Moment hierarchy for the spin-1/2 XY model on the triangle-decorated square lattice, J = (1, 1)

Spins 1/2 with Pauli matrices X, Y, Z sit on the infinite square lattice with an extra site joined to both ends of every bond. Its 2D cell has three sites (A, B1, B2), and A(1,0) is A shifted by (1,0) cells. Each cell's six bonds form two symmetry classes:
class 1, J₁ = 1: A–A(1,0), A–A(0,1) (original bonds, making a connected net)
class 2, J₂ = 1: A–B1, A–B1(0,1), A–B2, A–B2(1,0) (making a connected net)
H = Σ J (XᵢXⱼ + YᵢYⱼ) counts each bond once. Bound the ground-state energy per site, e.

Bounds and proved ranges are rounded outwards (lower ends down, upper ends up), and a tiny safety margin can shift even round values. Gaps and percentages come from the printed numbers.

Let t₁, t₂ be the means of ⟨XX + YY⟩ over each class. Then e = (2/3)t₁ + (4/3)t₂. Averaged over spin rotations about z, a bond has ⟨XX⟩ = ⟨YY⟩ = t/2. Squares give a first bound. Products are symmetrized, so that anticommuting strings cancel, and a string outside H is bounded by ±1.
Call A site 0 and A(1,0), A(−1,0), A(0,1), A(0,−1), B1, B2, B1(0,1), B2(1,0) sites 1 to 8, with T₁ = X₀X₁+X₀X₂+X₀X₃+X₀X₄+Y₀Y₁+Y₀Y₂+Y₀Y₃+Y₀Y₄ and T₂ = X₀X₅+X₀X₆+X₀X₇+X₀X₈+Y₀Y₅+Y₀Y₆+Y₀Y₇+Y₀Y₈. For V = 7.8 + T₁ + 0.4 T₂,
  0 ≤ V² = 60.84 + 15.6 T₁ + 6.24 T₂ + T₁² + 0.8 T₁T₂ + 0.16 T₂².
On average T₁ = 4t₁, T₂ = 4t₂, T₁² ≤ 40, T₁T₂ ≤ 24 + 4t₂ and T₂² ≤ 40, so 62.4 t₁ + 28.16 t₂ ≥ −126.44.
Call B1 site 0 and A, A(0,−1) sites 1 to 2, with T₁ = X₀X₁+X₀X₂+Y₀Y₁+Y₀Y₂. For V = 2.2 + T₁,
  0 ≤ V² = 4.84 + 4.4 T₁ + T₁².
On average T₁ = 2t₂ and T₁² ≤ 8 + 2t₁, so 2t₁ + 8.8 t₂ ≥ −12.84.
Multiplying by 0.006494 and 0.1307 and adding gives e ≥ −2.49929 + R, with the remainder R = 0.00005 t₁ + 0.00031 t₂ (rounded away from zero). Since t₁ ≥ −2 and t₂ ≥ −2, R ≥ −0.00072. So e ≥ −2.5001.

Any state bounds e from above. These repeat a unit along the given cell vectors, perhaps with commuting or disjoint gates on top, so that interval arithmetic can evaluate them on the infinite lattice.
optimized unit | repeated by | e ≤
six unentangled spins | (1,1) (1,−1) | −1 + 10⁻⁶
six spins with 12 commuting gates exp(−iθSᶻSᶻ), one a bond, in local axes | (1,1) (1,−1) | −1.1173
one 12-site cluster | (2,0) (0,2) | −1.0927
one 16-site and two 1-site clusters joined by three 4-site gates | (2,0) (1,−3) | −1.1336

The matrix ⟨P†Q⟩ over any list of operators is positive semidefinite in every state. A ground state averaged over symmetries keeps its energy, so entries can be equated under translations and 8 point operations, and many vanish or coincide by spin symmetries and time reversal. Optimizing over the remaining entries, or moments, is a semidefinite program, whose dual certificate is verified in interval arithmetic. Lists are centred on A and B1, with 1 included, and reach is the sum of an operator's sites' distances from the centre, in bonds. For example, with A, A(1,0), B1, A(−1,0) as sites 0 to 3, the matrix's real part includes
P \ Q | X₀ | X₁ | X₂ | iZ₀Y₂ | iZ₀Y₃
X₀ | 1 | (1/2)t₁ | (1/2)t₂ | (1/2)t₂ | (1/2)t₁
X₁ | (1/2)t₁ | 1 | ⟨X₁X₂⟩ | 0 | 0
X₂ | (1/2)t₂ | ⟨X₁X₂⟩ | 1 | −⟨Z₀Z₂⟩ | 0
iZ₀Y₂ | (1/2)t₂ | 0 | −⟨Z₀Z₂⟩ | 1 | ⟨X₁X₂⟩
iZ₀Y₃ | (1/2)t₁ | 0 | 0 | ⟨X₁X₂⟩ | 1

rung | operators added (how many at each centre) | moments | e ≥ | relative gap to −1.1336 | uncertified t₁, t₂ | seconds
1 | X, Y, Z to reach 1 (27+9); H's own bond strings to reach 1 (16+4) | 16 | −1.5758 | 39% | −0.58, −0.89 | <0.1
2 | X, Y, Z to reach 3 (183+123); H's own bond strings to reach 3 (72+30) | 222 | −1.3334 | 18% | −0.50, −0.75 | 0.2
3 | other Pauli strings on bonds to reach 2 (84+21) | 301 | −1.2875 | 14% | −0.21, −0.86 | 0.3
4 | products of spins two steps apart to reach 2 (396+108) | 1358 | −1.2434 | 9.7% | −0.23, −0.82 | 2
5 | X, Y, Z to reach 4 (315+237); H's own bond strings to reach 4 (96+46); three-spin products to reach 2 (756+27) | 4410 | −1.2018 | 6.0% | −0.12, −0.84 | 22
Three-spin products live on connected triples.

Starting from rung 4's −1.2434, each group of operators is either dropped or extended by one shell, and the extensions' gains were used to choose rung 5:
operators | e ≥ if dropped | next reach (how many) | moments | e ≥ if extended
X, Y, Z | −1.2569 | 4 (315+237) | 1450 | −1.2430
H's own bond strings | −1.3286 | 4 (96+46) | 1535 | −1.2432
other Pauli strings on bonds | −1.3057 | 3 (252+105) | 2122 | −1.2418
products of spins two steps apart | −1.2875 | 3 (684+216) | 3022 | −1.2401
three-spin products | absent | 2 (756+27) | 2474 | −1.2032
Dropping H's own bond strings costs most, 0.0852 or 78% of that rung's gap. Of the extensions that were run, that of three-spin products gains most, 0.0402 or 37% of that rung's gap.

Rung 5 raises the −2.5001 worked out above to −1.2018, with a separate certificate that isn't printed. So −1.2018 ≤ e ≤ −1.1336, which is 0.1336 to 0.2018 below the unentangled state's −1. Diagonalizing 15 sites with periods (2,−1) (1,2) gives an uncertified −1.1566. Minimizing and maximizing a mean under rung 4 and e ≤ −1.1336 bounds it too.
symmetry-averaged mean | rung 5, uncertified | best trial state | proved range
t₁ | −0.122 | 0.225 | −0.945 to 0.545
t₂ | −0.840 | −0.963 | −1.123 to −0.378
XX on A–B1(1,0) (2 steps) | −0.091 | not run | −0.365 to 0.368
XX on A–A(1,1) (2 steps) | 0.186 | not run | −0.482 to 0.513
XX on A–B1(1,−1) (3 steps) | −0.207 | not run | −0.517 to 0.479
XX on A–B1(2,0) (3 steps) | −0.212 | not run | −0.484 to 0.474
XX on A–B1(2,−1) (4 steps) | −0.096 | not run | not run

At other values of J₂, rung 4 and a state with commuting gates, its repeating unit and angles chosen afresh for each row, give these bounds, beside the rung's uncertified means:
J₂ | e ≥ | e ≤ | relative gap | t₁ | t₂ | XX on A–B1(1,0)
0.25 | −0.7975 | −0.7371 | 8.2% | −1.09 | −0.21 | 0.09
0.5 | −0.8849 | −0.7928 | 12% | −1.00 | −0.32 | 0.12
0.75 | −1.0215 | −0.8952 | 14% | −0.76 | −0.52 | 0.13
1.25 | −1.5524 | −1.4604 | 6.3% | 0.18 | −1.00 | −0.16
1.5 | −1.8993 | −1.8127 | 4.8% | 0.36 | −1.07 | −0.24
2 | −2.6307 | −2.5333 | 3.8% | 0.52 | −1.12 | −0.30